Anticommutation bounds for the Γ model on an 11-site fragment of the triangular lattice

With Pauli matrices X, Y, Z on 11 sites, H is the sum of
YᵢZⱼ + ZᵢYⱼ on i–j = 3–8, 4–5, 6–7, 9–11
XᵢZⱼ + ZᵢXⱼ on i–j = 1–4, 2–3, 5–6, 7–9, 8–10
XᵢYⱼ + YᵢXⱼ on i–j = 1–5, 2–8, 3–4, 6–9
Bound its lowest eigenvalue E₀.

Bounds, including those on the stars' eigenvalues, are rounded outwards (lower ones down, upper ones up). Percentages come from the printed bounds.

The 26 terms alone give E₀ ≥ −26×1 = −26. If strings P anticommute in pairs, (Σ cP)² = Σ c². Split H into such groups, and add up their minima:
  Y₃Z₈ + X₂Z₃ + Y₂X₈ ≥ −√3
  Z₃Y₈ + Z₂X₃ + Y₃X₄ ≥ −√3
  Y₄Z₅ + X₅Z₆ + X₁Y₅ ≥ −√3
  Z₄Y₅ + Z₁X₄ + X₃Y₄ ≥ −√3
  Y₆Z₇ + Z₅X₆ ≥ −√2
  Z₆Y₇ + Z₇X₉ + X₆Y₉ ≥ −√3
  Y₉Z₁₁ + X₇Z₉ + Y₆X₉ ≥ −√3
  Z₉Y₁₁ ≥ −1
  X₁Z₄ + Y₁X₅ ≥ −√2
  X₈Z₁₀ ≥ −1
  Z₈X₁₀ + X₂Y₈ ≥ −√2
So E₀ ≥ −6×√3 − 3×√2 − 2×1 ≥ −16.635.

Halving some terms between two groups does better:
  0.5Y₃Z₈ + X₂Z₃ + X₃Y₄ ≥ −1.5
  0.5Y₃Z₈ + X₈Z₁₀ + X₂Y₈ ≥ −1.5
  0.5Z₃Y₈ + Z₂X₃ + 0.5Y₃X₄ ≥ −√1.5
  0.5Z₃Y₈ + Z₈X₁₀ + Y₂X₈ ≥ −1.5
  0.5Y₄Z₅ + X₁Z₄ + 0.5Y₃X₄ ≥ −√1.5
  0.5Y₄Z₅ + X₅Z₆ + X₁Y₅ ≥ −1.5
  Z₄Y₅ + Z₁X₄ + Y₁X₅ ≥ −√3
  Y₆Z₇ + 0.5X₇Z₉ + 0.5X₆Y₉ ≥ −√1.5
  Z₆Y₇ + Z₅X₆ + 0.5Y₆X₉ ≥ −1.5
  Y₉Z₁₁ + 0.5X₇Z₉ + 0.5Y₆X₉ ≥ −√1.5
  Z₉Y₁₁ + Z₇X₉ + 0.5X₆Y₉ ≥ −1.5
So E₀ ≥ −6×1.5 − 4×√1.5 − √3 ≥ −15.632.

Or split H into stars, each with half of each of one site's bonds. Their lowest eigenvalues are at least −1.367 for {1,2,7}, −1.708 for {3,4,5,6,8,9} and −1 for {10,11}, so E₀ ≥ −16.349.

From above, take a stabilizer state with Y₆Z₇ = Z₆Y₇ = Y₉Z₁₁ = Z₉Y₁₁ = X₁Y₅ = Y₁X₅ = X₂Y₈ = Y₂X₈ = X₃Y₄ = Y₃X₄ = −1. The other 16 terms average 0, as each anticommutes with one of these (Y₃Z₈ with X₂Y₈, Z₃Y₈ with Y₂X₈, Y₄Z₅ with X₁Y₅, Z₄Y₅ with Y₁X₅, X₁Z₄ with Y₁X₅, Z₁X₄ with X₁Y₅, X₂Z₃ with Y₂X₈, Z₂X₃ with X₂Y₈, …). So E₀ ≤ −10×1 = −10.

A Lanczos vector on 2048 states certifies E₀ ≤ −12.78285. Relative to that upper bound, the groups are 22% off, the stars 28% and the stabilizer state 22%. A moment bound minimizes ⟨H⟩ requiring only ⟨O†O⟩ ≥ 0, for O in the span of 1 and:
  the 33 single Paulis (275 moments after symmetry): E₀ ≥ −21.501, 68% off
  the 26 terms, knowing only which anticommute (Lovász): E₀ ≥ −15.488, 21% off
  the terms, with their true products (279 moments): E₀ ≥ −14.217, 11% off
  + all strings on a site or bond (2612 moments, 5 s): E₀ ≥ −13.209, 3.3% off
  + products of touching terms (4519 moments, 20 s): E₀ ≥ −12.941, 1.2% off

Uncertified means of each type of term:
term | Lovász | last relaxation | a ground state
YZ | −0.541 | −0.521 | −0.518
ZY | −0.603 | −0.438 | −0.437
XZ | −0.669 | −0.575 | −0.570
ZX | −0.639 | −0.571 | −0.567
XY | −0.563 | −0.400 | −0.389
YX | −0.530 | −0.443 | −0.430